Certifying the spin gap of a pentagonal bipyramid in the extended Hubbard model

The seven sites have one orbital each, and the 15 bonds are 1–2–3–4–5–6, 1–5, 1–6, 1–7, 2–6, 2–7, 3–6, 3–7, 4–6, 4–7 and 5–7. The Hamiltonian is H = −t Σ hᵢⱼ + U Σ nᵢ↑nᵢ↓ + V Σ (nᵢ − 1)(nⱼ − 1), where hᵢⱼ = Σσ (c†ᵢσ cⱼσ + h.c.) hops along a bond. Here t = −1, U = 2 and V = 1 on the bonds, so energies are in units of |t|.

For five electrons in this finite lattice model, E(S) is the lowest energy with total spin S. Which spin lies lowest, and by how much?

Bounds are rounded outwards (lower ones down, upper ones up). Gaps and percentages come from the rounded numbers.

The one-electron levels are −2.3166, −1.6180 (twice), 0, 0.6180 (twice) and 4.3166, so five free electrons leave an open shell, with three in the two orbitals at −1.6180.

S | multiplets | free electrons | E(S) ≤ (numerical eigenvector)
1/2 | 490 | −9.49 | −7.801
3/2 | 224 | −7.87 | −7.072
5/2 | 21 | −4.93 | −4.445

The trial states suggest Δ = E(3/2) − E(1/2) ≈ 0.729, but a positive lower bound on Δ needs a lower bound on E(3/2) above −7.801. We minimize ⟨H⟩ over moments for which ⟨A†B⟩ is a positive semidefinite matrix, and verify the dual solution in interval arithmetic. The sector enters as ⟨A†Z⟩ = 0 for Z = Σnᵢ − 5 and the total Sᶻ − S and S⁺, which annihilate a multiplet's top state. Operators that lead to an impossible sector are set to annihilate the state. Moments are averaged over the 20 permutations of the sites that preserve H. Rung 0 draws A and B from 1, cᵢσ, nᵢ, nᵢ↑nᵢ↓, cᵢ↑cᵢ↓ and the spins Sᵢ, and each later rung adds a family, all together with adjoints, spin-rotated images and i ↔ j.

rung | added | moments | seconds | E(1/2) ≥ | E(3/2) ≥ | Δ ≥ | Δ ≤
0 | – | 49 and 49 | 0.1 | −9.968 | −8.440 | −0.639 | 2.896
1 | nᵢ↓cᵢ↑ on the 7 sites | 67 and 67 | 0.1 | −9.527 | −8.333 | −0.532 | 2.455
2 | c†c and cc on all 21 pairs (the D, Q and G conditions) | 199 and 199 | 0.9 | −7.873 | −7.076 | 0.725 | 0.801
3 | Sᶻᵢcⱼ↑ + S⁻ᵢcⱼ↓ on the 15 bonds | 268 and 268 | 1.4 | −7.868 | −7.076 | 0.725 | 0.796
4 | nᵢcⱼ↑ on the 15 bonds | 389 and 389 | 1.7 | −7.853 | −7.075 | 0.726 | 0.781
5 | c†ⱼ↓cᵢ↑cᵢ↓ on the 15 bonds | 542 and 542 | 3.0 | −7.846 | −7.074 | 0.727 | 0.774
6 | Sᶻᵢcₖ↑ + S⁻ᵢcₖ↓ on the 6 pairs i, k two bonds apart | 617 and 617 | 4.0 | −7.843 | −7.074 | 0.727 | 0.771

Rung 2 is the first to prove Δ > 0, and the last bracket is 6.0% as wide as the expected gap. For the other spins, a certified diagonalization gives E(5/2) ≥ −4.446. So the ground state is a doublet, and these bounds put every other spin at least 0.727 higher. Here the sectors are small enough for verified Cholesky factorizations of H − E. With the numerical eigenvectors they give −7.8014 ≤ E(1/2) ≤ −7.8013 and −7.0730 ≤ E(3/2) ≤ −7.0729, so 0.7283 ≤ Δ ≤ 0.7285. The differences of each rung's two lower bounds, 1.194, 0.797, 0.792, 0.778, 0.772 and 0.769 from rung 1 on, are only estimates. At rung 6, a rotation-invariant mixture with only ⟨S²⟩ ≥ 15/4 has 287 moments and gives E(3/2) ≥ −7.135, a loss of 0.061. Keeping Sᶻ = 3/2 but dropping the condition on S⁺ gives −7.074, with no loss at these digits.

Some uncertified moments at rung 6, beside the symmetry-averaged trial states', are:

moment | S = 1/2, optimum | S = 1/2, trial | S = 3/2, optimum | S = 3/2, trial
⟨Sᶻ₁⟩ | 0.100 | 0.101 | 0.195 | 0.195
⟨Sᶻ₆⟩ | −0.001 | −0.002 | 0.262 | 0.262
⟨h₁₂⟩ | −0.675 | −0.680 | −0.402 | −0.402
⟨h₁₆⟩ | −0.577 | −0.579 | −0.572 | −0.572
electrons per orbital at −2.3166 | 1.931 | 1.940 | 1.981 | 1.982
electrons per orbital at −1.6180 | 1.463 | 1.468 | 0.990 | 0.990
electrons per orbital at 0.0000 | 0.047 | 0.040 | 1.000 | 1.000
electrons per orbital at 0.6180 | 0.048 | 0.041 | 0.014 | 0.013
electrons per orbital at 4.3166 | 0.001 | 0.001 | 0.012 | 0.012

For other values of V the first rungs give these lower bounds on Δ.

V | E(1/2) ≤ | E(3/2) ≤ | difference | rung 1 | rung 2 | rung 3 | rung 4 | rung 5 | rung 6
0 | −8.146 | −6.633 | 1.513 | 1.059 | 1.512 | 1.512 | 1.512 | 1.512 | 1.512
0.25 | −8.042 | −6.695 | 1.347 | 0.812 | 1.345 | 1.345 | 1.345 | 1.346 | 1.346
0.5 | −7.949 | −6.789 | 1.160 | 0.467 | 1.157 | 1.157 | 1.158 | 1.159 | 1.159
2 | −10.037 | −7.983 | 2.054 | −0.422 | 2.042 | 2.042 | 2.047 | 2.048 | 2.049